Searching for the best lower bound from a fixed number of operators: 4 electrons in 7 orbitals of triplet thionyl imide

Triplet thionyl imide (HNOS, SMILES N=S=O). Bond lengths in Å: S–O 1.48. We keep 4 electrons in 7 localized ROHF/6-31G orbitals of the triplet, and freeze the other 28. Filled in the mean field: 1 = σ(S–O). Half filled: 2 = p(N), 3 = π*(S–O). Empty: 4 = σ*(S–O), 5 = outer σ(S–O), 6 = outer p(O), 7 = outer π(N–S). Outer orbitals lie beyond the valence shells.

Let a_p and b_p remove an up and a down electron from orbital p, and E_pq = a_p†a_q + b_p†b_q. Then H = Σ h_pq E_pq + ½ Σ (pq|rs) (E_pq E_rs − δ_qr E_ps) is defined by these rounded integrals, with h_pq = h_qp and (pq|rs) = (qp|rs) = (rs|pq). Any others are set to zero. That can drop small repulsion integrals. With that and the rounding, this H is only a model of the active space. Energies are in millihartree.
h11 = −2710, h22 = −1297, h33 = −1818, h44 = −1417, h55 = −396, h66 = −578, h77 = −337, h12 = 60, h13 = 4, h14 = 190, h15 = −149, h16 = −11, h17 = −1, h23 = −63, h24 = −125, h25 = 66, h26 = −8, h27 = 24, h34 = −9, h35 = −1, h36 = −237, h37 = −143, h45 = 168, h46 = −8, h47 = 12, h56 = 5, h57 = −9, h67 = 52
(11|11) = 770, (11|22) = 263, (11|33) = 560, (11|44) = 594, (11|55) = 481, (11|66) = 509, (11|77) = 279, (22|22) = 635, (22|33) = 241, (22|44) = 285, (22|55) = 220, (22|66) = 212, (22|77) = 344, (33|33) = 584, (33|44) = 480, (33|55) = 445, (33|66) = 533, (33|77) = 264, (44|44) = 518, (44|55) = 415, (44|66) = 433, (44|77) = 282, (55|55) = 424, (55|66) = 433, (55|77) = 229, (66|66) = 533, (66|77) = 238, (77|77) = 300
(13|13) = 31, (14|14) = 144, (15|15) = 57, (24|24) = 24, (34|34) = 25, (36|36) = 115, (37|37) = 18, (45|45) = 86, (46|46) = 20, (56|56) = 18, (67|67) = 20
(11|12) = −54, (11|14) = −112, (11|15) = 78, (11|24) = 57, (11|25) = −29, (11|36) = 127, (11|37) = 58, (11|45) = −176, (11|67) = 49, (22|12) = 34, (22|14) = 21, (22|24) = −72, (22|25) = −37, (22|27) = −32, (22|37) = 33, (22|67) = −28, (33|12) = −40, (33|14) = −116, (33|15) = 69, (33|24) = 45, (33|25) = −23, (33|36) = 144, (33|37) = 52, (33|45) = −122, (33|67) = 61, (44|12) = −32, (44|14) = −61, (44|15) = 65, (44|24) = 37, (44|25) = −23, (44|36) = 92, (44|37) = 50, (44|45) = −119, (44|67) = 31, (55|12) = −35, (55|14) = −106, (55|15) = 58, (55|24) = 39, (55|25) = −18, (55|36) = 93, (55|37) = 33, (55|45) = −98, (55|67) = 47, (66|12) = −38, (66|14) = −117, (66|15) = 60, (66|24) = 44, (66|25) = −20, (66|36) = 124, (66|37) = 41, (66|45) = −111, (66|67) = 64, (77|14) = 17, (77|24) = −17, (77|37) = 16
(12|14) = 30, (12|15) = −15, (12|36) = −22, (12|45) = 24, (13|34) = −20, (13|46) = −20, (14|15) = −71, (14|24) = −23, (14|25) = 16, (14|36) = −87, (14|45) = 76, (14|67) = −37, (15|36) = 56, (15|45) = −54, (15|67) = 15, (24|36) = 20, (24|45) = −24, (25|36) = −15, (25|45) = 15, (34|46) = 15, (36|37) = 26, (36|45) = −73, (36|67) = 34, (37|45) = −21, (45|67) = −24

E₀ is the lowest energy of this finite-basis H for 4 electrons with total spin 1. ⟨H⟩ is linear in the moments γ_pq = ⟨E_pq⟩ and Γ(pq|rs) = ⟨E_pq E_rs⟩ − δ_qr γ_ps, the spin-free one- and two-electron reduced density matrices (RDMs). As H is real, we can take the state to be real, with γ_pq = γ_qp and Γ(pq|rs) = Γ(rs|pq) = Γ(qp|sr). Minimizing ⟨H⟩ over all values of the moments that meet a chosen set of necessary conditions is a semidefinite program, and gives a lower bound (the variational 2-RDM method, or bootstrap).

Our operators are the excitations E_pq, the triplet excitations M_pq = √6 b_p†a_q, the singlet pairs S_pq = b_q a_p + b_p a_q, the triplet pairs T_pq = √6 a_q a_p, the hole pairs S† and T†, and c_p = √2 a_p and c†. The square roots only clear fractions. Averaging a state over all directions of its spin leaves γ and Γ unchanged, so we always do so, for trial states too. Then γ and Γ determine the averages of our operators' products. Normal ordering gives
⟨E_pq†E_rs⟩ = δ_pr γ_qs + Γ(qp|rs)
⟨M_pq†M_rs⟩ = 3δ_pr γ_qs − Γ(qp|rs) − 2Γ(qs|rp)

The N-representability conditions that we impose are:
- Sum rules, two for the number of electrons and one for the total spin: Σ γ_pp = 4, Σ_r Γ(pq|rr) = 3γ_pq and Σ Γ(pq|qp) = −4.
- Box bounds: 0 ≤ γ_pp ≤ 2, 0 ≤ Γ(pp|qq) ≤ 4, and any other γ is within ±1 and Γ within ±2.
- ⟨A†A⟩ ≥ 0 for each single operator A above.
- The square O†O has ⟨O†O⟩ ≥ 0 for every real combination O of the operators in a chosen basis, so that their moment matrix ⟨A†B⟩ is positive semidefinite. It has a block for each type of operator, and the constant 1 counts as type E. Complete blocks give the P (S, T), Q (S†, T†) and G (E, M) conditions.

This H is small enough to diagonalize, so we do that first. To make a trial state, we take the main kets of the exact lowest state, and optimize and round their amplitudes. This trial state, which we don't normalize, gives an upper bound. In its kets, pq creates the singlet pair a_p†b_q† + a_q†b_p†, pp creates a_p†b_p†, and a lone p creates a_p†.
ψ = 200|11 2 3⟩ − 13|44 2 3⟩ + 7|14 2 6⟩ + 5|11 3 7⟩ + 4|11 2 4⟩ + 4|34 1 2⟩ + 4|45 2 3⟩ − 3|11 2 6⟩ − 3|15 2 6⟩ − 3|22 3 4⟩ − 3|44 1 3⟩ − 2|11 3 6⟩ − 2|11 4 6⟩ − 2|22 1 6⟩ − 2|55 2 3⟩ + |11 5 6⟩ + |14 3 5⟩ + |15 2 3⟩ + |16 2 3⟩ + |22 3 5⟩
Its energy is U ≈ −5932.455, and its correlation energy, counted from its first ket, is 23. The orbitals hold 1.99, 1.00, 1.00, 0.01, 0.00, 0.00 and 0.00 electrons. By the gap we mean U minus the lower bound, and by a gain or loss a rise or fall of the lower bound. We also solve with complete blocks beforehand, and use that bound and E₀ to judge our progress and decide when to stop.

We start with the operators that come nearest to annihilating ψ, those whose ⟨A†A⟩ in ψ is under 0.5 times its average over all states with this number and spin:
Block E: all but the constant, E11, E21, E22, E31, E33, E41, E42, E43, E51, E52, E53, E61, E62, E63, E71, E72 and E73
Block M: all but M21, M22, M23, M31, M32, M33, M41, M42, M43, M51, M52, M53, M61, M62, M63, M71, M72 and M73
Block S: all but S11, S12 and S13
Block S†: S11†, S12†, S13†, S14†, S15†, S16†, S17†, S22†, S23†, S33†
Block T: all but T12, T13 and T23
Block T†: T12†, T13†, T14†, T15†, T16†, T17†
Block c: c4, c5, c6, c7
Block c†: c1†
The bound is then −8805.

We may add 11 operators, and want the smallest gap. We first choose them greedily. At each step we look for single operators or small groups that would rule out the current minimizer, and shortlist them, mainly by cheap estimates that use ψ. We try each candidate by solving again, and keep the one that raises the bound most per operator. Those that we show or work through are picked afterwards: the winner, and a sample that favours large gains and violations. Choices are made before rounding, and ties or very near ties are broken arbitrarily. Gains, losses and computed bounds follow from the rounded gaps, so a very small gain or loss shows as zero. Moments, matrix entries, weights and other diagnostics are each rounded from unrounded values, so they can disagree in the last digits, or show as zero when small. Numbers are computed in floating point unless they are called proved. Proved bounds are rounded outwards, and the windows between them come from the printed numbers, as do percentages. By the minimizer we mean the optimal moments, taken near their analytic centre if they aren't unique.

The dual solution is a certificate: it writes ⟨H⟩ as the bound plus nonnegative terms, such as weighted squares. A term's slack is its value in ψ, so the slacks add up to the gap and show where the bound, or ψ, falls short. In a tight certificate, an operator's square can therefore have a large weight only if the operator nearly annihilates ψ. A certificate's split into squares isn't unique, so squares that we quote in different places can come from different splits. In tables, O combines the new operators, and perhaps some already in the basis, so that its square has a negative average at the minimizer.

Step 1. The gap is 2873. We try 32 candidates, and show 8.
Slack in each block or other part of the certificate, leaving out any that rounds to zero: box bounds 2850, single operators 7, E 5, M 2, S 4, S† 3, T 2.
Terms with most slack, taking at most one from each block: 174(2 − Γ(14|36)) has 336; 154(2 − Γ(14|33)) has 305; 142(2 − Γ(14|15)) has 278.
The off-diagonal moments that lower the minimizer's energy most, relative to ψ, are Γ(11|36) = −2 (−0.03 in ψ; coefficient 254 in ⟨H⟩, counting every term with this moment), Γ(14|33) = 2 (0.02 in ψ; coefficient −232 in ⟨H⟩), Γ(14|36) = 2 (0.07 in ψ; coefficient −174 in ⟨H⟩) and Γ(14|15) = 2 (0.04 in ψ; coefficient −142 in ⟨H⟩).
add | O | ⟨O†O⟩ | in ψ | gain
E21 | E21 + 0.8 E14 − 0.8 E15 | −5.4 | 1.0 | 274
E33, E41, E51 | E14 − 0.9 E33 + 0.6 E41 − 0.6 E51 | −10 | 2.0 | 2376
E41 | E12 + E14 + E41 | −6.0 | 1.7 | 1173
E63 | E63 − 0.8 E12 − 0.8 E14 | −5.4 | 0.89 | 861
M33 | M14 + 0.8 M33 | −7.7 | 1.8 | 257
M41 | M12 + M14 − M41 | −18 | 5.1 | 785
S11 | S11 + S24 − S25 | −12 | 3.9 | 865
S44† | S11† + 0.6 S44† | −3.4 | 1.1 | 365
We keep E41, which moves an electron from σ(S–O) to σ*(S–O).

Step 2. The gap is 1700. We try 31 candidates.
Off the diagonal, the energy is lowered most by Γ(11|36) = −2 (−0.03 in ψ; coefficient 254 in ⟨H⟩), Γ(14|33) = 2 (0.02 in ψ; coefficient −232 in ⟨H⟩), Γ(15|33) = −2 (0.01 in ψ; coefficient 138 in ⟨H⟩) and Γ(11|37) = −2.00 (0.00 in ψ; coefficient 116 in ⟨H⟩).
As a check, we then solve for each operator not yet in block E, with these gains: the constant → 143; E11 → 143; E21 → 150; E22 → 753; E31 → 82; E33 → 803; E42 → 164; E43 → 233; E51 → 387; E52 → 131; E53 → 121; E61 → 0; E62 → 237; E63 → 533; E71 → 0; E72 → 80; E73 → 106.
And for each not yet in block M: M21 → 416; M22 → 132; M23 → 148; M31 → 405; M32 → 77; M33 → 249; M41 → 6; M42 → 267; M43 → 423; M51 → 168; M52 → 237; M53 → 309; M61 → 94; M62 → 194; M63 → 263; M71 → 0; M72 → 69; M73 → 61.
The best of these is also the best of our candidates. We keep E33, which counts the electrons in π*(S–O). The sum E33 + E66 counts the electrons in π*(S–O) and outer p(O) together, and that number fluctuates much less than its parts: its variance is 0.00054 in ψ, against 0.0037 for E33 alone. The new certificate has E33 in the square of E14 + 0.94 E44 − 0.84 E15 − 0.66 E33 − 0.62 E66 + …, with weight 125, and its cross terms with E33 supply all of the coefficient 138 of Γ(15|33) in ⟨H⟩.

Step 3. The gap is 897. We try 29 candidates, and show 8.
Slack by part: box bounds 710, E 172, M 5, S 6, S† 2, T 2.
Terms with most slack: 112(2 + Γ(15|36)) has 221; the square of E44 + 0.7 E14 − 0.68 E15 + 0.65 E41 + … with weight 172 has 155; 57(2 + Γ(15|15)) has 113.
(a) The minimizer has Γ(15|15) = −2 (−0.02 in ψ; coefficient 57 in ⟨H⟩), γ11 = 1.89, γ55 = 0.01, Γ(11|55) = 0.00 and Γ(15|51) = 0.00. For O = M15 − 0.6 M51,
⟨O†O⟩ = [3γ55 − 2Γ(11|55) − Γ(15|51)] + 0.36[3γ11 − 2Γ(11|55) − Γ(15|51)] + 3.6Γ(15|15) = 0.03 + 2.04 − 7.20 = −5.13, against 2.1 in ψ.
Adding M51 would constrain Γ(15|36), Γ(15|15) and Γ(12|15), whose box-bound terms have slack 221 + 113 + 60 = 394. It gains 191.
(b) The minimizer has Γ(25|36) = 2.00 (0.00 in ψ; coefficient −30 in ⟨H⟩), Γ(15|36) = −2 (−0.03 in ψ; coefficient 112 in ⟨H⟩), γ33 = 0.85, Γ(15|52) = 0, Γ(25|52) = −0.01 and Γ(36|63) = 0.00. For O = E63 + 0.8 E15 − 0.8 E25,
⟨O†O⟩ = [γ33 + Γ(36|63)] + 0.64[γ55 + Γ(15|51)] + 0.64[γ55 + Γ(25|52)] + 1.6Γ(15|36) − 1.6Γ(25|36) − 1.28Γ(15|52) = 0.85 + 0.01 + 0.00 − 3.20 − 3.20 + 0.00 = −5.54, against 0.94 in ψ.
Adding E63 would constrain Γ(15|36), Γ(12|36) and Γ(24|36), whose box-bound terms have slack 221 + 88 + 78 = 387. It gains 439.
Gains from other candidates: E51 → 400; M21 → 135; S11 → 220; T23 → 143; T23† and T46† → 75; T23† and T56† → 11.
We keep E63, which moves an electron from π*(S–O) to outer p(O). The new certificate has E63 in the square of E15 − 0.39 E12 + 0.38 E36 + 0.26 E63 + …, with weight 219, and its cross terms with E63 supply all of the coefficient 112 of Γ(15|36) in ⟨H⟩.

Steps 4 to 11, showing only what we keep:
step | gap | add | O | ⟨O†O⟩ | in ψ | gain
4 | 458 | S11 | S55 + 0.6 S11 | −3.5 | 1.4 | 232
5 | 225.6 | E22 | E14 + 0.8 E22 − 0.5 E33 | −1.7 | 0.12 | 128.7
6 | 96.9 | E43 | E13 − 0.8 E43 | −2.6 | 0.61 | 76.5
7 | 20.35 | 1 | E22 + 0.9 E12 + 0.6 E33 − 0.1 E63 − 1.6 | −0.014 | 0.012 | 4.02
8 | 16.33 | M41 | M14 − 0.8 M24 + 0.6 M12 − 0.1 M41 | −0.057 | 0.031 | 3.04
9 | 13.29 | E51 | E36 − 0.3 E14 − 0.06 E41 + 0.05 E51 | −0.0037 | 0.0032 | 2.77
10 | 10.52 | S13 | S34 − 0.2 S13 | −0.030 | 0.030 | 2.30
11 | 8.22 | T23 | T36 − 0.8 T37 + 0.1 T23 | −0.012 | 0.010 | 0.97

With 11 operators added, the bound is −5939.71 and the gap is 7.25.

Later choices can make earlier ones redundant, so we next try swaps. We take out each of the added operators in turn, try up to 20 likely others in its place, and list the best of them. For up to seven rounds we make the best swap, unless it gains very little. After the first round, a table may show only the best swap and a random sample of the others.

Swap 1. The gap is 7.25.
Slack by part: E 3.7, M 1.9, S 1.1, S† 0.3, T 0.3.
take out | gap without it | put in | gap then
1 | 12.52 | E11 | 7.25
E22 | 14.80 | E11 | 7.25
E33 | 10.61 | E11 | 7.25
E41 | 44.6 | M42 | 24.80
E43 | 9.55 | T13 | 7.38
E51 | 9.82 | T13 | 8.38
E63 | 22.97 | T13 | 14.13
M41 | 11.00 | S12 | 7.70
S11 | 9.89 | E21 | 7.30
S13 | 9.84 | E31 | 8.22
T23 | 8.22 | E42 | 7.30
These swaps would gain very little, if anything, so we stop.

A greedy search favours the blocks that it has already opened. So for each block that lacks more than 7 operators at the start, we also try filling it first, and using the others only once it stops gaining. In both stages we undo any last steps that gain little per operator. These are the operators picked, with the gap after each:
Block E first: E41 → 1700; E33 → 897; E63 → 458; E51 → 266.9; E22 → 106.5; E43 → 29.71; E21 → 23.45; E42 → 19.71; the constant → 17.36; E31 → 16.02; E52 → 15.21.
Block M first: M41 → 2088; M43 → 1381; M21 → 1071; M22 → 822; M51 → 651; M53 → 387; M42 → 305; M63 → 268.4; M23 → 252.3; M52 → 239.9; M33 → 232.2.
Block S† first: S44† → 2508; S45† → 2231; S34† → 2041; S26† → 1912; S24† → 1796; S55† → 1685; S25† → 1621; S27† → 1563; E63 → 879; E33 → 224.0; E22 → 108.8.
Block T† first: T26† → 2790; E41 → 1630; E33 → 849; E51 → 451; E63 → 266.9; E22 → 106.5; E43 → 29.71; S11 → 18.12; the constant → 14.07; M41 → 10.52; S13 → 8.22.
We also try a beam search, with a tighter shortlist. It extends each basis by only its most promising candidates, and keeps the best four such bases of each size, counting those with equal gaps as one. It picks these, with the gap after each: S11 → 2008; E63 → 1164; E22 → 432; E41 → 245.1; E11 → 94.6; S13 → 16.92; E42 → 13.60; T13 → 10.53; E51 → 8.76; E43 → 7.87; E21 → 6.31.

We can also work downwards, by completing blocks and then repeatedly dropping the new operators that the certificate needs least, until few enough are left:
blocks completed | new operators | gap with them all | left after pruning | gap
all | 84 | 1.749 | E11, E21, E22, E41, E42, E43, E51, E63, M41, M51, S13 | 6.37
We also try completing block E, block M, block S† or block T†, but even that doesn't beat the greedy choice, so we don't prune them.

The best choice that we kept is E11, E21, E22, E41, E42, E43, E51, E63, S11, S13 and T13, with a gap of 6.31 against the greedy 7.25. It has 7 operators in common with the greedy choice.

Completing every block, which gives all of P, Q and G, would leave a gap of 1.749. Adding the T1 and T2 conditions as well, ⟨O†O + OO†⟩ ≥ 0 for every cubic O, would leave 0.355.

The sum-of-squares certificate for the conditions that we chose, rounded to rational numbers and verified in exact arithmetic, proves E₀ ≥ −5938.77. These are some of its main squares:
weight | operator | slack
437 | E15 − 0.39 E14 + 0.34 E36 − 0.3 E45 + … | 0.4
316 | E14 − 0.87 E47 − 0.64 E36 + 0.39 E25 + … | 0.5
265 | S45 − 0.3 S44 − 0.22 S55 − 0.22 S24 + … | 0.3
236 | E46 − 0.67 E13 − 0.38 E56 − 0.22 E36 + … | 0.3
197 | T46 + 0.45 T37 − 0.28 T56 − 0.12 T16 + … | 0.03
153 | S17 + 0.8 S44 + 0.16 S46 − 0.11 S27 + … | 0.1
Since E15 takes an electron from the nearly empty outer σ(S–O), it nearly annihilates ψ, and its square averages to only 0.0020 there.
Since E14 takes an electron from the nearly empty σ*(S–O), it nearly annihilates ψ, and its square averages to only 0.015 there.

With the trial state, we have proved −5938.77 ≤ E₀ ≤ −5932.45, a window of 6.32, or 27% of ψ's correlation energy. Our earlier diagonalization gave E₀ ≈ −5932.74, so the lower bound is off by 6.03 and the upper by 0.29.